Cutting a 16-site piece of the square lattice into fragments: lower bounds in the attractive Hubbard model

The sites, with one orbital each, lie on a square grid:

     1   2
 3   4   5       6   7
 8   9  10  11  12  13
            14  15
            16

The 20 nearest-neighbour bonds are 1–2, 3–4–5, 6–7, 8–9–10–11–12–13, 14–15, 1–4, 2–5, 3–8, 4–9, 5–10, 6–12, 7–13, 11–14, 12–15 and 14–16. The Hamiltonian is H = −t Σ hᵢⱼ + U Σ nᵢ↑nᵢ↓, where hᵢⱼ = Σσ (c†ᵢσ cⱼσ + h.c.) hops along a bond. Here t = 1 and U = −6, so energies are in units of t.

We bound E₀, the lowest energy of this finite lattice model with 15 electrons, using interacting pieces of at most six sites.

Bounds are rounded outwards (lower ones down, upper ones up, after a tiny safety margin that can shift even round values). Gaps and percentages come from the printed numbers.

From above, the best determinant found gives −49.173 and a matrix-product state of bond dimension 200 gives E₀ ≤ −50.930, with a hopping energy of −13.8. For a lower bound, put xᵢ = nᵢ − 1 and qᵢ = xᵢ²/2. Since Σxᵢ = −1, the on-site terms equal −6Σqᵢ + 3, and any multiple μ(Σxᵢ + 1) can be subtracted. If H is cut into pieces, E₀ is at least the sum of their lowest eigenvalues, each taken over all electron numbers N and spins S (Anderson's bound).

Start with the bonds. Each term is shared equally among those of the 20 pieces that contain it. Here μ = −0.6, which leaves a constant of 3.6. Like pieces share a row.

piece | how many | N, S | energy ≥
−h₁₂ − 3(q₁ + q₂) + 0.3(x₁ + x₂) | 4 | 2, 0 | −4.001
−h₁₄ − 3q₁ − 1.5q₄ + 0.3x₁ + 0.15x₄ | 5 | 2, 0 | −3.434
−h₂₅ − 3q₂ − 2q₅ + 0.3x₂ + 0.2x₅ | 3 | 2, 0 | −3.616
−h₄₅ − 1.5q₄ − 2q₅ + 0.15x₄ + 0.2x₅ | 3 | 2, 0 | −3.060
−h₅,₁₀ − 2(q₅ + q₁₀) + 0.2(x₅ + x₁₀) | 4 | 2, 0 | −3.237
−h₁₄,₁₆ − 2q₁₄ − 6q₁₆ + 0.2x₁₄ + 0.6x₁₆ | 1 | 2, 0 | −4.970

So E₀ ≥ 3.6 − 4×4.001 − 5×3.434 − 3×3.616 − 3×3.060 − 4×3.237 − 4.970 = −67.520. The pieces' ground states disagree: ⟨q₁₄⟩ is 0.362 in {11, 14} but 0.439 in {14, 16} (the symmetry-averaged trial state has 0.405). Moving a little of a term to the piece where it contributes the higher energy raises the sum.

The next table tunes the shares, then adds a free-electron piece that spans the whole graph (its minimum is −Σ|one-electron levels|), and then lets overlapping pieces trade terms Sᵢ·Sⱼ, xᵢxⱼ and longer hops that cancel in the sum. Each entry has its own tuned μ. A piece that lies inside a larger one is dropped. A linking piece is a bond that those rings miss, with its neighbours if that makes at most six.

pieces | how many | sites in each | equal | tuned | free piece | trades | gap/hopping energy | seconds
bonds | 20 | 2 | −67.48 | −67.02 | −60.84 | −60.84 | 72% | 1.8
stars (a site and its neighbours) | 15 | 3–5 | −57.59 | −55.07 | −55.07 | −54.92 | 29% | 3.5
connected triples | 35 | 3 | −59.82 | −57.91 | −57.36 | −57.28 | 46% | 6.5
squares with linking pieces | 7 | 4–6 | −55.62 | −54.54 | −54.54 | −54.41 | 25% | 4.1
connected sets of four | 57 | 4 | −59.23 | −54.47 | −54.47 | −54.09 | 23% | 35
fused squares (joined in pairs where they share a bond) with linking pieces | 6 | 4–6 | −55.27 | −53.83 | −53.83 | −53.73 | 20% | 6.6

For the fused squares with linking pieces, the three steps remove 33%, 0% and 2% of the equal shares' gap. The connected sets of four end above the squares with linking pieces, although the latter have up to six sites.

Here is a whole certificate on the fused squares with linking pieces, with the shares from the column “tuned” rounded. Here μ = −0.1, which leaves a constant of 3.1. Copies are images under the symmetries of H. A piece's slack is its mean in the symmetry-averaged trial state less its bound.

piece | copies | N, S | energy ≥ | slack
−(h₁₂ + h₁₄ + h₂₅) − 0.8h₄₅ − 0.2h₄₉ − 0.5h₅,₁₀ − 6(q₁ + q₂) − 3q₄ − 5.5q₅ + 0.1q₁₀ + 0.1(x₁ + x₂ + x₅) + 0.05x₄ | 2 | 6, 0 | −12.147 | 0.478
−0.5(h₅,₁₀ + h₉,₁₀ + h₁₁,₁₂) − h₁₀,₁₁ − 0.4h₁₁,₁₄ − 0.5(q₅ + q₉) − 6.2q₁₀ − 6.1q₁₁ − 0.3q₁₂ + 0.1(x₁₀ + x₁₁) | 1 | 6, 0 | −8.035 | 0.933
−(h₆₇ + h₆,₁₂ + h₇,₁₃ + h₁₂,₁₃) − 6(q₆ + q₇ + q₁₃) − 1.8q₁₂ + 0.1(x₆ + x₇ + x₁₃) | 1 | 4, 0 | −11.810 | 0.378
−0.5(h₁₁,₁₂ + h₁₄,₁₅) − 0.1h₁₁,₁₄ − h₁₂,₁₅ − 3.9q₁₂ + 0.1q₁₄ − 5.7q₁₅ + 0.1(x₁₂ + x₁₅) | 1 | 4, 0 | −5.867 | 0.548
−0.5(h₁₁,₁₄ + h₁₄,₁₅) − h₁₄,₁₆ + 0.1q₁₁ − 6.1q₁₄ − 0.3q₁₅ − 6q₁₆ + 0.1(x₁₄ + x₁₆) | 1 | 2, 0 | −7.062 | 0.223

So E₀ ≥ 3.1 − 2×12.147 − 8.035 − 11.810 − 5.867 − 7.062 = −53.968. The slacks of all copies add up to 3.038, which is this certificate's gap, and 31% of that lies in the piece on {1, 2, 4, 5, 9, 10} and its image. The best entry in the table of all the cuts gives −53.73 ≤ E₀ ≤ −50.930.